Quantum bond vibrations in an acyclic C₁₄H₁₆ skeleton

In a Su–Schrieffer–Heeger model without Coulomb terms, 14 π electrons in all, each of spin ½, move on 14 carbon atoms, bonded along 1–2–3–4–5–6–7–8–9–10, 6–13–14, 8–11–12. The one-electron matrix h has −t on each of the 13 bonds, and each t is the coordinate of its own untruncated oscillator, with the potential (t − 1)²/κ and the quantum ω. In units of an unstrained bond's hopping, κ = 1 and ω = 0.1. Enclose the ground energy E, counted from the free oscillators' zero-point energy.

Bounds are rounded outwards (lower ones down, upper ones up), and both terms of a bond's energy are rounded so as to lower it. The tables' gaps come from the printed numbers.

At t = 1, det(x + h) = (x − 1)²(x + 1)²(x¹⁰ − 11x⁸ + 41x⁶ − 58x⁴ + 22x² − 1). The occupied Hückel levels are −2.153, −1.823, −1.578, −1.000, −1.000, −0.705, −0.229, which before rounding give −16.977. A Lewis structure that doubles 1–2, 3–4, 5–6, 7–8, 9–10, 11–12, 13–14, at t = 2, gives E ≤ −7·3 = −21.

At any geometry the electrons' energy is at least −tr|X|, with X = h − μ, and tr|X| ≤ tr(A + XA⁻¹X)/2 for every matrix A > 0. That is quadratic in the t's, so H lies above a set of softened harmonic oscillators. For μ = 0 and a diagonal A, each atom adds −A/2. A bond gains −ct², with c the mean of 1/A on its two atoms, and its ground energy is −c/(1 − κc) + (ω/2)(√(1 − κc) − 1).
A = 2.4, as in McClelland's bound, gives E ≥ −14·1.2 − 13(0.7143 + 0.0119) = −26.2406. Better, take A = 1.9 on the four atoms with one bond, 2.4 on the eight atoms with two bonds and 2.8 on the two atoms with three bonds:
four bonds of type 1–2: c = 215/456, 1 − κc = 241/456, energy −0.8922 − 0.0137
three bonds of type 2–2: c = 5/12, 1 − κc = 7/12, energy −0.7143 − 0.0119
six bonds of type 2–3: c = 65/168, 1 − κc = 103/168, energy −0.6311 − 0.0109
So E ≥ −(4·1.9 + 8·2.4 + 2·2.8)/2 − 4·0.9059 − 3·0.7262 − 6·0.642 = −25.8542.

From above, relaxing the bonds to t = 1 + κp, with p the bond order, moves the levels to −3.38, −2.93, −2.57, −1.94, −1.82, −1.40, −0.66, at an elastic cost of 6.309. From the unrounded levels, that determinant gives E ≤ −23.098, and mixing in states with one phonon and one electron–hole pair gives E ≤ −23.141 (20 ms). The unrounded levels' HOMO–LUMO gap goes from 0.458 to 1.330. The tables give upper minus lower bound relative to the upper bound's gain over Hückel, here 6.164. The choice A = |X|, with μ at the Fermi level, makes the inequality exact at one geometry. At the relaxed one its diagonal is 1.78, 2.29, 2.06, 2.18, 2.02, 2.40, 2.04, 2.38, 2.27, 1.82, 2.27, 1.82, 2.26, 1.82. The first two rows are worked above, and each later bound is a separate certificate with a full matrix A.
A | E ≥ | gap
a number | −26.2406 | 50%
by number of bonds | −25.8542 | 44%
|X| with every t ≈ 1.65 | no bound: the oscillators are unstable | undefined
|X| at the relaxed geometry | −23.353 | 3.4%
optimized (7 ms) | −23.348 | 3.4%

At the relaxed geometry the comparison potential touches the true one and is convex, so for classical nuclei that geometry is the global minimum (to 10⁻⁶ in energy). The optimized A leaves frequencies of 0.37, 0.45, 0.50, 0.54, 0.55, 0.57, 0.62, 0.70, 0.73, 0.75, 0.77, 0.78, 0.79 times ω. Against the determinant it loses 0.250, 1.7% of that in the potential's minimum and 98.3% in zero-point energy, while the phonon admixture gains 0.043. Uncertified:
bonds | Hückel p | relaxed t | mean t in the lower bound
1–2 | 0.85 | 1.93 | 1.91
2–3 | 0.51 | 1.37 | 1.39
3–4 | 0.72 | 1.84 | 1.81
4–5 | 0.58 | 1.43 | 1.47
5–6 | 0.64 | 1.78 | 1.74
6–7 | 0.52 | 1.40 | 1.43
6–13 | 0.43 | 1.33 | 1.34
7–8 | 0.69 | 1.81 | 1.78
8–9, 8–11 | 0.44 | 1.34 | 1.35
9–10, 11–12 | 0.88 | 1.94 | 1.92
13–14 | 0.89 | 1.94 | 1.93

one change | range of relaxed t | E ≥, relaxed A | E ≥, optimized A | E ≤ | gap
ω = 0.03 | as above | −23.175 | −23.175 | −23.111 | 1.0%
ω = 0.3 | as above | −23.861 | −23.823 | −23.218 | 9.7%
ω = 0.5 | as above | −24.369 | −24.272 | −23.286 | 16%
ω = 1 | as above | −25.639 | −25.312 | −23.424 | 29%
κ = 0.1 | 1.04 to 1.09 | −17.612 | −17.611 | −17.579 | 5.3%
κ = 0.2 | 1.08 to 1.18 | −18.246 | −18.245 | −18.185 | 5.0%
κ = 0.3 | 1.12 to 1.27 | −18.881 | −18.879 | −18.793 | 4.7%
κ = 1.2 | 1.38 to 2.14 | −24.647 | −24.643 | −24.414 | 3.1%
κ = 1.5 | 1.43 to 2.43 | −26.605 | −26.600 | −26.345 | 2.7%